Two-sided bounds on the four lowest S levels of charges −1, −1/2, +3 with masses 1, 3, ∞

Particles 1, 2 and 3 have charges −1, −1/2, +3 and masses 1, 3, ∞, and move in continuous space. With ħ = 1,
H = p₁²/2 + p₂²/6 − 3/r₁ − 1.5/r₂ + 0.5/r₁₂,
where r₁ and r₂ are measured from particle 3.
The S sector has L = 0 and even parity. Its continuum starts at E∞ = −4.5, the 1s energy of the pair (1, 3). Enclose its lowest levels E₁ ≤ E₂ ≤ E₃ ≤ E₄, relative to the binding energies Bₖ = E∞ − Eₖ.

Bounds and the final ranges are rounded outwards (lower ends down, upper ends up). Gaps, shortfalls and percentages in the text come from the printed numbers, unless stated otherwise.

Dropping the repulsion. Removing the positive term 0.5/r₁₂ lowers every level and leaves the hydrogenic energies −4.5/n₁² − 3.375/n₂², of which those with both particles above 1s lie in the continuum. So E₁ ≥ −7.8750 (1s1s), E₂ ≥ −5.3438 (1s2s), E₃ ≥ −4.8750 (1s3s), E₄ ≥ −4.7110 (1s4s) and E₅ ≥ −4.6350 (1s5s). Particle 1's orbital is named first. The radial functions begin 1s ∝ exp(−3r₁), 1s ∝ exp(−4.5r₂), 2s ∝ (1 − 2.25r₂) exp(−2.25r₂), 3s ∝ (1 − 3r₂ + 1.5r₂²) exp(−1.5r₂) and 4s ∝ (1 − 3.375r₂ + 2.53r₂² − 0.475r₂³) exp(−1.125r₂).

Bazley's projection. Part of the repulsion can be put back: summed over the lowest j of these states, Cauchy–Schwarz gives 1/r₁₂ ≥ Σ |m⟩(D⁻¹)ₘₙ⟨n| with Dₘₙ = ⟨m|r₁₂|n⟩. For 1s1s, 1s2s, 1s3s and 1s4s,
D ≈ [0.617, −0.0861, −0.0355, −0.0211; −0.0861, 1.44, −0.387, −0.161; −0.0355, −0.387, 3.05, −0.830; −0.0211, −0.161, −0.830, 5.36],
0.5D⁻¹ ≈ [0.819, 0.0549, 0.0186, 0.00775; 0.0549, 0.367, 0.0524, 0.0194; 0.0186, 0.0524, 0.179, 0.0293; 0.00775, 0.0194, 0.0293, 0.0984],
whose diagonal keeps 73%, 82%, 83% and 78% of their mean repulsions 1.12, 0.445, 0.216 and 0.126. Adding such a matrix, unrounded, to the j energies and diagonalizing gives the bounds below, for some of the j tried. States left out keep their energies, and are named in brackets where they set a bound.
j | up to | E₁ ≥ | E₂ ≥ | E₃ ≥ | E₄ ≥ | E₅ ≥
1 | 1s1s | −7.0651 | −5.3438 (1s2s) | −4.8750 (1s3s) | −4.7110 (1s4s) | −4.6350 (1s5s)
2 | 1s2s | −7.0594 | −4.9914 | −4.8750 (1s3s) | −4.7110 (1s4s) | −4.6350 (1s5s)
3 | 1s3s | −7.0582 | −4.9862 | −4.7110 (1s4s) | −4.6969 | −4.6350 (1s5s)
4 | 1s4s | −7.0577 | −4.9847 | −4.6984 | −4.6350 (1s5s) | −4.5998
5 | 1s5s | −7.0575 | −4.9840 | −4.6980 | −4.6068 | −4.5938 (1s6s)
6 | 1s6s | −7.0573 | −4.9837 | −4.6977 | −4.6067 | −4.5689 (1s7s)
7 | 1s7s | −7.0572 | −4.9834 | −4.6976 | −4.6067 | −4.5666
16 | 1s16s | −7.0570 | −4.9829 | −4.6973 | −4.6065 | −4.5665

Temple and Lehmann. Take the bound on E₅ as ρ = −4.5665. No level lies between E₄ and ρ, so (H − E₄)(H + 4.5665) ≥ 0. Any ψ with ⟨H⟩ < −4.5665 and variance σ² then gives E₄ ≥ ⟨H⟩ − σ²/(−4.5665 − ⟨H⟩). Temple's bound uses the fourth Rayleigh–Ritz function, and Lehmann's the function that maximizes the right-hand side, among
ψ = P(Ω) exp(−3r₁ − 0.58r₂) + P(Ω − 1) exp(−0.48r₁ − 4.5r₂) + P(Ω − 2) exp(−3.5r₁ − 3.5r₂),
where each P(n) is any polynomial of degree n in r₁, r₂, r₁₂ (absent for n < 0). For φ = exp(−3r₁ − 0.58r₂), with θᵢ the angle at particle i,
Hφ/φ ≈ −4.5561 − 1.31/r₂ + 0.5/r₁₂,
[H, r₁₂]φ/φ ≈ −4/(3r₁₂) + 3 cos θ₁ + 0.193 cos θ₂,
so a factor 1 + 0.375r₁₂ cancels φ's pole at r₁₂ = 0. The table gives the Ritz upper bound, that function's variance, the two lower bounds, and the gap from Lehmann to Ritz.
Ω | terms | Ritz | σ² | Temple | Lehmann | gap/B₄ | seconds
1 | 5 | −0.20 | 10.1 | – | – | – | 0.01
2 | 15 | −4.580 | 0.377 | −33 | −4.669 | 0.87 | 0.02
3 | 34 | −4.5988 | 0.0373 | −5.8 | −4.6088 | 0.098 | 0.04
4 | 65 | −4.6014 | 0.00476 | −4.74 | −4.6051 | 0.036 | 0.1
5 | 111 | −4.6018 | 4.84e-4 | −4.616 | −4.6032 | 0.014 | 0.4
6 | 175 | −4.60188 | 3.22e-5 | −4.60280 | −4.60209 | 0.0021 | 1
7 | 260 | −4.601885 | 5.50e-6 | −4.60205 | −4.601946 | 6.0e-4 | 4
Up to Ω = 1 the Ritz value exceeds −4.5665, so no lower bound is given. Interval arithmetic certifies −4.601946 ≤ E₄ ≤ −4.601885, and the upper bound gives the scale B₄ ≈ 0.1019.

A certificate of 11 terms:
ψ = (1 − 4.8r₂ − 0.18r₁₂ + 3.1r₂² + 0.049r₁₂² − 0.44r₂³ − 0.0038r₁₂³) exp(−3r₁ − 0.58r₂) + (0.49 − 0.08r₁) exp(−0.48r₁ − 4.5r₂) + (1.4 + 0.74r₁₂) exp(−3.5r₁ − 3.5r₂)
has ⟨H⟩ ≈ −4.59208 and σ² ≈ 4.74e-4. Subtracting 4.74e-4/0.02558 gives E₄ ≥ −4.6107, which is 0.087 B₄ short of the upper bound. Refitting without each term in turn, with unrounded coefficients, multiplies the shortfall by 1.6, 4.0, 1.3, 5.5, 1.2, 7.6, 1.2, 1.7, 1.3, 1.3, 1.3. With so few terms the bound is still weaker than Bazley's −4.6065.

Where the slack in E₄ is. By quadrature, each range of the larger distance holds these shares of the Ritz function's probability and variance:
max(r₁, r₂) | probability at Ω = 5 | σ² at Ω = 2 | σ² at Ω = 5
below 0.2 | < 0.1% | 24.0% | 40.3%
0.2 to 1 | 1.3% | 63.5% | 41.0%
1 to 7 | 35.8% | 11.7% | 12.9%
7 to 20 | 62.9% | 0.8% | 5.3%
above 20 | < 0.1% | < 0.1% | 0.5%

Level 3. The lower bound on E₄, rounded down, now serves as ρ = −4.602, with
ψ = P(Ω) exp(−3r₁ − 0.77r₂) + P(Ω − 1) exp(−0.64r₁ − 4.5r₂) + P(Ω − 2) exp(−3.5r₁ − 3.5r₂). Its first term has Hφ/φ ≈ −4.5988 − 1.24/r₂ + 0.5/r₁₂.
Ω | terms | Ritz | σ² | Temple | Lehmann | gap/B₃ | seconds
1 | 5 | −4.34 | 0.683 | – | – | – | 0.01
2 | 15 | −4.674 | 0.0790 | −5.8 | −4.707 | 0.18 | 0.03
3 | 34 | −4.6854 | 0.0146 | −4.87 | −4.6879 | 0.013 | 0.06
4 | 65 | −4.68641 | 0.00127 | −4.702 | −4.68688 | 0.0025 | 0.2
5 | 111 | −4.68647 | 1.51e-4 | −4.6883 | −4.68668 | 0.0011 | 0.4
6 | 175 | −4.686473 | 2.41e-5 | −4.68676 | −4.686571 | 5.3e-4 | 1
7 | 260 | −4.686474 | 8.54e-6 | −4.68658 | −4.686516 | 2.3e-4 | 3
Up to Ω = 1 the Ritz value exceeds −4.602, so no lower bound is given. At Ω = 2, by the unrounded values, Lehmann gives up about 0.0056 in ⟨H⟩ to cut σ² from 0.0790 to 0.00254. So −4.686516 ≤ E₃ ≤ −4.686474, and the upper bound gives the scale B₃ ≈ 0.1865.

A certificate of 10 terms:
ψ = (1 − 2.33r₂ − 0.0199r₁₂ + 1.89r₂² + 0.0254r₂r₁₂ − 0.42r₂³ − 0.00304r₂r₁₂²) exp(−3r₁ − 0.77r₂) + (−1.1 − 0.213r₂ − 0.621r₁) exp(−3.5r₁ − 3.5r₂)
has ⟨H⟩ ≈ −4.62996 and σ² ≈ 0.001636. Subtracting 0.001636/0.02796 gives E₃ ≥ −4.6885, which is 0.011 B₃ short of the upper bound. Refitted without each term in turn, the shortfall grows by factors of 2.9, 4.4, 1.1, 7.7, 1.2, 17, 1.3, 2.0, 1.0, 1.7.

What mattered for E₃. With the space at Ω = 5 restricted in one way at a time, the unrounded bounds lie this far from the unrounded Ritz value at Ω = 7, in units of B₃:
restriction | terms | Ritz above | Lehmann below
full space | 111 | 1.6e-5 | 0.0011
without exp(−0.64r₁ − 4.5r₂) | 76 | 2.9e-4 | 0.0012
without exp(−3.5r₁ − 3.5r₂) | 91 | 0.0018 | 0.0034
no r₁₂ in P | 46 | 0.0026 | 0.0066
even powers of r₁₂ in P | 69 | 5.9e-4 | 0.0021
P linear in r₁₂ | 77 | 9.7e-5 | 0.0016
P quadratic in r₁₂ | 96 | 1.8e-5 | 0.0012
exact cusps for each exponential | 68 | 0.0015 | 0.0020

Level 2. The lower bound on E₃, rounded down, now serves as ρ = −4.687, with
ψ = P(Ω) exp(−3r₁ − 2.5r₂) + P(Ω − 1) exp(−2.1r₁ − 4.5r₂) + P(Ω − 2) exp(−3.5r₁ − 3.5r₂). Its first term has Hφ/φ ≈ −5.5417 − 2/(3r₂) + 0.5/r₁₂.
Ω | terms | Ritz | σ² | Temple | Lehmann | gap/B₂ | seconds
1 | 5 | −4.84 | 0.435 | −7.7 | −6.8 | 4.4 | 0.01
2 | 15 | −4.941 | 0.0633 | −5.20 | −4.983 | 0.094 | 0.03
3 | 34 | −4.9461 | 0.00636 | −4.971 | −4.9502 | 0.0092 | 0.07
4 | 65 | −4.94641 | 3.44e-4 | −4.9478 | −4.94691 | 0.0011 | 0.3
5 | 111 | −4.9464239 | 5.37e-5 | −4.94664 | −4.94653 | 2.4e-4 | 0.7
6 | 175 | −4.9464243 | 1.58e-5 | −4.946486 | −4.946455 | 6.9e-5 | 2
7 | 260 | −4.9464243 | 6.05e-6 | −4.946448 | −4.946436 | 2.6e-5 | 4
At Ω = 2, by the unrounded values, Lehmann gives up about 0.0045 in ⟨H⟩ to cut σ² from 0.0633 to 0.0115. So −4.946436 ≤ E₂ ≤ −4.9464243, and the upper bound gives the scale B₂ ≈ 0.4464.

A certificate of 9 terms:
ψ = (1 − 1.3r₂ − 0.11r₁₂ + 0.45r₂² − 0.47r₂³) exp(−3r₁ − 2.5r₂) + (0.04r₁r₁₂) exp(−2.1r₁ − 4.5r₂) + (−0.7 − 0.33r₁ + 0.19r₁₂) exp(−3.5r₁ − 3.5r₂)
has ⟨H⟩ ≈ −4.9444 and σ² ≈ 0.0116. Subtracting 0.0116/0.2574 gives E₂ ≥ −4.990, which is 0.098 B₂ short of the upper bound. Refitted without each term in turn, the shortfall grows by factors of 1.8, 2.3, 3.1, 1.5, 4.8, 1.3, 1.4, 1.3, 3.7. With so few terms the bound is still weaker than Bazley's −4.9829.

Lehmann's bound on E₂ at Ω = 5, with other proved values of ρ, each rounded down, and its shortfall from the upper bound −4.9464243:
level that ρ bounds, and how | ρ | E₂ ≥ | shortfall/B₂
E₃, no repulsion | −4.875 | −4.94681 | 8.6e-4
E₃, Bazley, j = 16 | −4.698 | −4.94654 | 2.6e-4
E₃, as above | −4.687 | −4.94653 | 2.4e-4
Lehmann's method can also skip a level. Bazley gives E₄ ≥ −4.607, and if (H − E)(H + 4.607) is negative on a two-dimensional space, then two levels lie in between, so E₂ > E. At Ω = 5 that gives E₂ ≥ −4.94651, and cuts the shortfall from 2.4e-4 to 1.9e-4 B₂.

Level 1. The lower bound on E₂, rounded down, now serves as ρ = −4.95, with
ψ = P(Ω) exp(−3r₁ − 6.1r₂) + P(Ω − 1) exp(−4.6r₁ − 4.5r₂) + P(Ω − 1) exp(−10r₁ − 10r₂). Its first term has Hφ/φ ≈ −10.702 + 8/(15r₂) + 0.5/r₁₂.
Ω | terms | Ritz | σ² | Temple | Lehmann | gap/B₁ | seconds
0 | 1 | −6.22 | 12.4 | −16.0 | −16.0 | 4.2 | 0.01
1 | 6 | −6.77 | 1.44 | −7.57 | −6.97 | 0.086 | 0.01
2 | 18 | −6.8174 | 0.186 | −6.918 | −6.8267 | 0.0040 | 0.02
3 | 40 | −6.82023 | 0.0114 | −6.8264 | −6.82083 | 2.6e-4 | 0.08
4 | 75 | −6.820345 | 4.15e-4 | −6.82057 | −6.820388 | 1.9e-5 | 0.2
5 | 126 | −6.8203481 | 2.35e-5 | −6.820361 | −6.8203521 | 1.7e-6 | 0.6
6 | 196 | −6.82034825 | 2.17e-6 | −6.8203495 | −6.82034880 | 2.4e-7 | 2
At Ω = 1, by the unrounded values, Lehmann gives up about 0.031 in ⟨H⟩ to cut σ² from 1.44 to 0.396. So −6.82034880 ≤ E₁ ≤ −6.82034825, and the upper bound gives the scale B₁ ≈ 2.320.

A certificate of 8 terms:
ψ = (1 + 0.88r₂ + 0.25r₁₂ + 0.14r₁² + 0.85r₂r₁₂ + 1.8r₁r₂²) exp(−3r₁ − 6.1r₂) + (0.79r₂ + 0.89r₁r₂) exp(−4.6r₁ − 4.5r₂)
has ⟨H⟩ ≈ −6.8151 and σ² ≈ 0.0555. Subtracting 0.0555/1.8651 gives E₁ ≥ −6.845, which is 0.011 B₁ short of the upper bound. Refitted without each term in turn, the shortfall grows by factors of 110, 2.2, 2.9, 1.2, 3.1, 2.1, 3.3, 1.8.

Uncertified moments of three trial functions for E₁, where a cusp is the mean logarithmic slope of ψ at contact:
function | Ritz, Ω = 1 | Lehmann, Ω = 1 | Ritz, Ω = 6
⟨r₁⟩ | 0.5487 | 0.5345 | 0.5501
⟨r₂⟩ | 0.3214 | 0.3028 | 0.3609
⟨r₁₂⟩ | 0.6613 | 0.6386 | 0.6887
⟨1/r₁₂⟩ | 2.064 | 2.144 | 1.988
cusp in r₁ (Kato's value: −3) | −3.270 | −3.009 | −3.000
cusp in r₂ (Kato's value: −4.5) | −3.567 | −4.362 | −4.500
cusp in r₁₂ (Kato's value: 0.375) | 0.284 | 0.303 | 0.374

Bazley's slack. At j = 16, with an eigenvector of about 1.00 1s1s − 0.027 1s2s − 0.0081 1s3s − 0.0039 1s4s + …, the bound E₁ ≥ −7.0570 falls short of the best upper bound by 0.10 B₁. By the unrounded bounds, adding the single state 2s2s recovers 0.066% of the shortfall, 2p2p 0.77%, 2s3s 0.0082%, 2p3p 0.11%, 3s2s 0.0071% and 3p2p 0.075%. These gains needn't add, and these states together recover 1.4%.

What follows. Far out, particle 2 feels −1/r and has reduced mass 3, so B = 1.5/ν² defines an effective quantum number ν. The last 3 columns show how far each lower bound falls short of the best upper one, divided by that level's scale.
k | Bₖ | ν | no repulsion | Bazley | Lehmann
1 | 2.32034825 to 2.32034880 | 0.804 to 0.805 | 0.45 | 0.10 | 2.4e-7
2 | 0.4464243 to 0.4464360 | 1.833 to 1.834 | 0.89 | 0.082 | 2.6e-5
3 | 0.186474 to 0.186516 | 2.835 to 2.837 | 1.0 | 0.058 | 2.3e-4
4 | 0.101885 to 0.101946 | 3.835 to 3.837 | 1.1 | 0.045 | 6.0e-4